A four-state model of the dipole moment μ_z of 1,3,4-oxadiazole, bounded by hand

1,3,4-Oxadiazole, C₂H₂N₂O, is the planar ring O–CH–N–N–CH, numbered 1 to 5 in that order. The ring atoms lie on a circle in the yz plane, with z pointing from its centre to O1 and numbers increasing from +z towards +y, and outside bonds are radial. Its bonds, and their symmetric copies, are O1–C2 = 1.34, C2–N3 = 1.30, N3–N4 = 1.38 and C–H = 1.09 Å. Take the Coulomb Hamiltonian Ĥ of 6 π electrons (30 more are frozen) in 5 orbitals: π₁² π₂² π₃² of Hartree–Fock (RHF) in cc-pVDZ, and the 2 virtual π combinations closest to the STO-3G space. A is the dipole moment μ_z, Σqz over all charges q, about the centre of nuclear charge (in D).

Keep only the RHF determinant Φ and the normalized parts π₂ π₃ → π₄ π₅ of ĤΦ, π₃ → π₅ of AΦ and π₃² → π₄² of ĤΦ. In that order, rounding defines a finite model. With rows separated by semicolons, the energy above Φ's, in 0.01 Eh, is
H = [0, 11, 0, 8; 11, 93, 4, −11; 0, 4, 47, −8; 8, −11, −8, 69],
and A = 3.395 + 0.1B, with
B = [0, 0, 40, 0; 0, −7, 36, 0; 40, 36, 14, 0; 0, 0, 0, −33].
Enclose ⟨B⟩ in the lowest eigenvector ψ of H, whose eigenvalue is E₀. Bounds are rounded outwards.

The bounds on s² and 2sΔ, and the second proof's energy U, are rounded up before they are used. Widths and the percentage come from the printed numbers.

Without its first row and column, H has Gershgorin discs that start at 93 − 4 − 11 = 78, 47 − 4 − 8 = 35 and 69 − 11 − 8 = 50. By interlacing, its second eigenvalue is at least β = 35. The discs of B give −62 ≤ B ≤ 90. A trial vector with mean energy U and variance σ² is within an angle of ψ whose sine s obeys s² ≤ σ²/(σ² + (β − U)²). If B has mean b and variance Δ² in it, splitting ψ along and across it gives b − 2sΔ − s²(b + 62) ≤ ⟨B⟩ ≤ b + 2sΔ + s²(90 − b).

Φ itself has U = b = 0, σ² = 11² + 8² = 185 and Δ² = 40² = 1600. So s² ≤ 185/(185 + 35²) ≈ 0.132, 2sΔ ≤ 29.1, and ⟨B⟩ lies in [−38, 41].

First-order perturbation theory gives (1, −11/93, 0/47, −8/69), and 20 times that rounds to v = (20, −2, 0, −2). Then v·v = 408, Hv = (−38, 56, 8, 44) and Bv = (0, 14, 728, 66), so U = −960/408 ≈ −2.3529, σ² = 6580/408 − U² ≈ 10.591, b = −160/408 ≈ −0.392 and Δ² = 534536/408 − b² ≈ 1310. So s² ≤ 10.591/(10.591 + 37.353²) ≈ 0.00754, 2sΔ ≤ 6.29, and ⟨B⟩ lies in [−8, 7].

Correcting each entry but the first by its residual over H_ii − U gives (20, −2 − 51.3/95.4, −8/49.4, −2 − 39.3/71.4), and 5 times that rounds to v = (100, −13, −1, −13). Then v·v = 10339, Hv = (−247, 30, 5, 54) and Bv = (−40, 55, 3518, 429), so U = −25797/10339 ≈ −2.4951156, σ² = 64850/10339 − U² ≈ 0.046765, b = −13810/10339 ≈ −1.336 and Δ² = 12564990/10339 − b² ≈ 1214. So s² ≤ 0.046765/(0.046765 + 37.495²) ≈ 3.33×10⁻⁵, 2sΔ ≤ 0.403, and ⟨B⟩ lies in [−1.75, −0.92].

A second proof needs no gap. If H + λB − L is positive, its mean in ψ gives λ⟨B⟩ ≥ L − E₀ ≥ L − U, with U = −2.49511 from the last v. Each L is just under the lowest eigenvalue of H + λB, found numerically, at the best of 12 round λ of each sign. For λ = 0.005 and L = −2.50358 that matrix is [2.50358, 11, 0.2, 8; 11, 95.46858, 4.18, −11; 0.2, 4.18, 49.57358, −8; 8, −11, −8, 71.33858]. Eliminating from the last row up, exactly but shown rounded, leaves [1.60645, 12.233554, 1.09713; 12.233554, 93.772443, 2.946446; 1.09713, 2.946446, 48.67645], then [1.581721, 12.167143; 12.167143, 93.594091], and finally 1.581721 − 12.167143²/93.594091 ≈ 4×10⁻⁶. All pivots are positive, so ⟨B⟩ ≥ (−2.50358 + 2.49511)/0.005 = −1.694.

For λ = −0.005 and L = −2.48929 that matrix is [2.48929, 11, −0.2, 8; 11, 95.52429, 3.82, −11; −0.2, 3.82, 49.41929, −8; 8, −11, −8, 71.65429]. Eliminating from the last row up, exactly but shown rounded, leaves [1.596112, 12.228119, 0.693178; 12.228119, 93.835626, 2.591881; 0.693178, 2.591881, 48.526112], then [1.586211, 12.191095; 12.191095, 93.697189], and finally 1.586211 − 12.191095²/93.697189 ≈ 7×10⁻⁶. All pivots are positive, so ⟨B⟩ ≤ (−2.48929 + 2.49511)/(−0.005) = −1.164.

The second proof's interval is 1.6 times narrower than the first proof's best. Together they put ⟨B⟩ in [−1.694, −1.164], and this model's ⟨A⟩ in [3.2256, 3.2786] D. Diagonalization (uncertified) gives E₀ = −2.49579, a second eigenvalue of 44.5 against β = 35, and ⟨B⟩ = −1.430, of whose size the width is 37%. With all ¹A₁ states of these orbitals, ⟨A⟩ would be 3.16; the bounds cover neither the truncation nor the rounding.